The order of the levels of a Cornell potential with a Gaussian contact term for strangeonium

In the continuum in three dimensions, H = −2∇² + V(r), in GeV and GeV⁻¹, for two quarks of mass 0.5, with V(r) = −0.5/r + 0.18r + 0.2e^(−r²). A level's label starts with its number of radial nodes plus one. In what order do the lowest levels come, and how short a proof does each step have?

Bounds are rounded outwards (lower ones down, upper ones up), and each staircase's heights away from the curve that it bounds, sometimes with an extra margin. Gaps between levels come from the printed numbers.

At a fixed energy ε, w = √r times the radial function obeys w″ = Qw in the variable ln r, with Q = (ℓ + ½)² + 0.5r²(V − ε). By Sturm's theorem its zeros count the sector's levels below ε, and raising Q can only remove zeros. So a staircase above Q can prove that one level is below ε, and a staircase below Q that the next is above. The table lists consecutive levels from a validated integration, with the running number of states, not counting spin. It then gives the uncertified kinetic energy, the gap to the next level, between the middles of their intervals and relative to the lower one's kinetic energy, a separating ε, and the fewest steps found for the two staircases, with at most 60 each and round radii.

level | E between | states | ⟨T⟩ | gap | ε | steps
1s | 0.7489 and 0.7490 | 1 | 0.379 | 128% | 1 | 7 + 3
1p | 1.2330 and 1.2331 | 4 | 0.490 | 57% | 1.4 | 7 + 15
2s | 1.5143 and 1.5144 | 5 | 0.589 | 18% | 1.59 | 32 + 24
1d | 1.6182 and 1.6183 | 10 | 0.599 | 42% | 1.7 | 12 + 8
2p | 1.8692 and 1.8693 | 13 | 0.685 | 13% | 1.93 | 31 + 23
1f | 1.9566 and 1.9567 | 20 | 0.701 | 23% | 2 | 19 + 24
3s | 2.1151 and 2.1152 | 21 | 0.772 | 9.2% | – | none found
2d | 2.1864 and 2.1865 | 26 | 0.779 | 10% | 2.24 | 31 + 22
1g | 2.2655 and 2.2656 | 35 | 0.797 | – | – | –

Three of these pairs of staircases are written out below. On a step of height ±k², let a be k times its length in ln r. Then y = w′/w becomes k(y + k tanh a)/(k + y tanh a) for +k², and k(y − k tan a)/(k + y tan a) for −k². A finite first step starts w at y = k, and the last step adds a zero if it's entered with y < −k. A wall is an infinitely high step, which starts w at zero or ends the count. Each row gives the radius where a step ends, its height (proved in interval arithmetic), a, the new y and the zeros so far. The proof itself uses unrounded a and y.

For 1p < 1.4, Q = 0.01(225 − 25r − 70r² + 9r³ + 10r²e^(−r²)), and a staircase above Q must give at least one zero:
r | height | a | y | zeros
2 | 2.26 | – | 1.503 | 0
2.95 | −0.32 | 0.2199 | 0.8639 | 0
3.9 | −2.26 | 0.4197 | 0.1537 | 0
6.6 | −4.01 | 1.054 | −2.966 | 0
8 | 1.54 | 0.2387 | −6.079 | 0
10.5 | 26.64 | 1.404 | 34.54 | 1
∞ | wall | – | – | 1

For 2s > 1.4, Q = 0.01(25 − 25r − 70r² + 9r³ + 10r²e^(−r²)), and a staircase below Q must give at most one zero:
r | height | a | y | zeros
0.25 | 0.15 | – | 0.3873 | 0
0.5 | −0.02 | 0.09803 | 0.2942 | 0
0.72 | −0.23 | 0.1749 | 0.1890 | 0
0.92 | −0.47 | 0.1680 | 0.06941 | 0
1.15 | −0.8 | 0.1996 | −0.1098 | 0
1.4 | −1.2 | 0.2155 | −0.3574 | 0
1.65 | −1.65 | 0.2111 | −0.6727 | 0
1.95 | −2.23 | 0.2495 | −1.190 | 0
2.35 | −3.04 | 0.3253 | −2.309 | 0
2.9 | −4.17 | 0.4294 | −6.730 | 0
6.9 | −7.35 | 2.350 | −1.134 | 1
7.8 | −5.24 | 0.2806 | −2.093 | 1
8.8 | −1.58 | 0.1516 | −3.065 | 1
10.5 | 5.17 | 0.4016 | −4.522 | 1
∞ | 24.63 | – | k ≈ 4.963 | 1

For 1d < 1.7, Q = 0.01(625 − 25r − 85r² + 9r³ + 10r²e^(−r²)), and a staircase above Q must give at least one zero:
r | height | a | y | zeros
2.3 | 6.26 | – | 2.502 | 0
3.1 | 2.28 | 0.4507 | 1.847 | 0
3.7 | −0.01 | 0.01769 | 1.391 | 0
4.3 | −1.75 | 0.1988 | 0.9277 | 0
4.9 | −3.38 | 0.2401 | 0.4250 | 0
5.5 | −4.79 | 0.2528 | −0.1337 | 0
7.3 | −5.85 | 0.6848 | −2.209 | 0
8.2 | −3.33 | 0.2122 | −3.519 | 0
9.2 | 2.09 | 0.1664 | −5.479 | 0
10.5 | 14.1 | 0.4963 | −11.38 | 0
14 | 83.12 | 2.623 | 10.03 | 1
∞ | wall | – | – | 1

For 2p > 1.7, Q = 0.01(225 − 25r − 85r² + 9r³ + 10r²e^(−r²)), and a staircase below Q must give at most one zero:
r | height | a | y | zeros
1.2 | 0.9 | – | 0.9487 | 0
1.75 | −0.3 | 0.2067 | 0.6117 | 0
2.35 | −1.9 | 0.4064 | 0.01561 | 0
2.95 | −3.6 | 0.4314 | −0.8546 | 0
3.7 | −5.8 | 0.5456 | −2.952 | 0
9 | −10.6 | 2.894 | −1.732 | 1
11 | −3.3 | 0.3645 | −3.813 | 1
∞ | 16.4 | – | k ≈ 4.050 | 1

For 1f < 2, Q = 12.25 − 0.25r − r² + 0.09r³ + 0.1r²e^(−r²), and a staircase above Q must give at least one zero:
r | height | a | y | zeros
2.65 | 12.26 | – | 3.501 | 0
3.4 | 6.25 | 0.6230 | 2.752 | 0
3.9 | 3.38 | 0.2522 | 2.341 | 0
4.3 | 1.41 | 0.1159 | 2.018 | 0
4.7 | −0.15 | 0.03445 | 1.700 | 0
5.1 | −1.67 | 0.1056 | 1.372 | 0
5.5 | −3.09 | 0.1327 | 1.030 | 0
5.9 | −4.4 | 0.1473 | 0.6698 | 0
6.3 | −5.55 | 0.1545 | 0.2900 | 0
6.8 | −6.51 | 0.1949 | −0.2089 | 0
8.2 | −7.39 | 0.5089 | −1.803 | 0
8.8 | −6.05 | 0.1737 | −2.564 | 0
9.3 | −4.17 | 0.1128 | −3.260 | 0
9.9 | −0.9 | 0.05931 | −4.166 | 0
10.5 | 3.57 | 0.1112 | −5.235 | 0
11.5 | 14.01 | 0.3405 | −7.402 | 0
13 | 37.74 | 0.7532 | −15.01 | 0
16.5 | 140.17 | 2.823 | 12.57 | 1
∞ | wall | – | – | 1

For 3s > 2, Q = 0.25 − 0.25r − r² + 0.09r³ + 0.1r²e^(−r²), and a staircase below Q must give at most two zeros:
r | height | a | y | zeros
0.13 | 0.2 | – | 0.4472 | 0
0.29 | 0.1 | 0.2537 | 0.3891 | 0
0.5 | −0.1 | 0.1723 | 0.2752 | 0
0.66 | −0.3 | 0.1521 | 0.1776 | 0
0.85 | −0.6 | 0.1960 | 0.02275 | 0
0.96 | −0.8 | 0.1088 | −0.07479 | 0
1.15 | −1.2 | 0.1978 | −0.2984 | 0
1.35 | −1.7 | 0.2091 | −0.6044 | 0
1.55 | −2.2 | 0.2049 | −0.9971 | 0
1.75 | −2.8 | 0.2031 | −1.529 | 0
2 | −3.6 | 0.2534 | −2.554 | 0
2.45 | −5.1 | 0.4583 | −8.295 | 0
3.9 | −10.6 | 1.514 | 1.498 | 1
4.4 | −12.6 | 0.4282 | −0.1023 | 1
4.9 | −14.4 | 0.4084 | −1.765 | 1
5.6 | −16.8 | 0.5473 | −5.780 | 1
8.9 | −20 | 2.072 | 0.7100 | 2
9.7 | −17.8 | 0.3631 | −0.8395 | 2
10.5 | −14.2 | 0.2986 | −2.147 | 2
11 | −8.5 | 0.1356 | −2.829 | 2
12 | −3.8 | 0.1696 | −4.209 | 2
13 | 8.7 | 0.2361 | −5.267 | 2
15.5 | 25.7 | 0.8917 | −6.373 | 2
∞ | 91.2 | – | k ≈ 9.550 | 2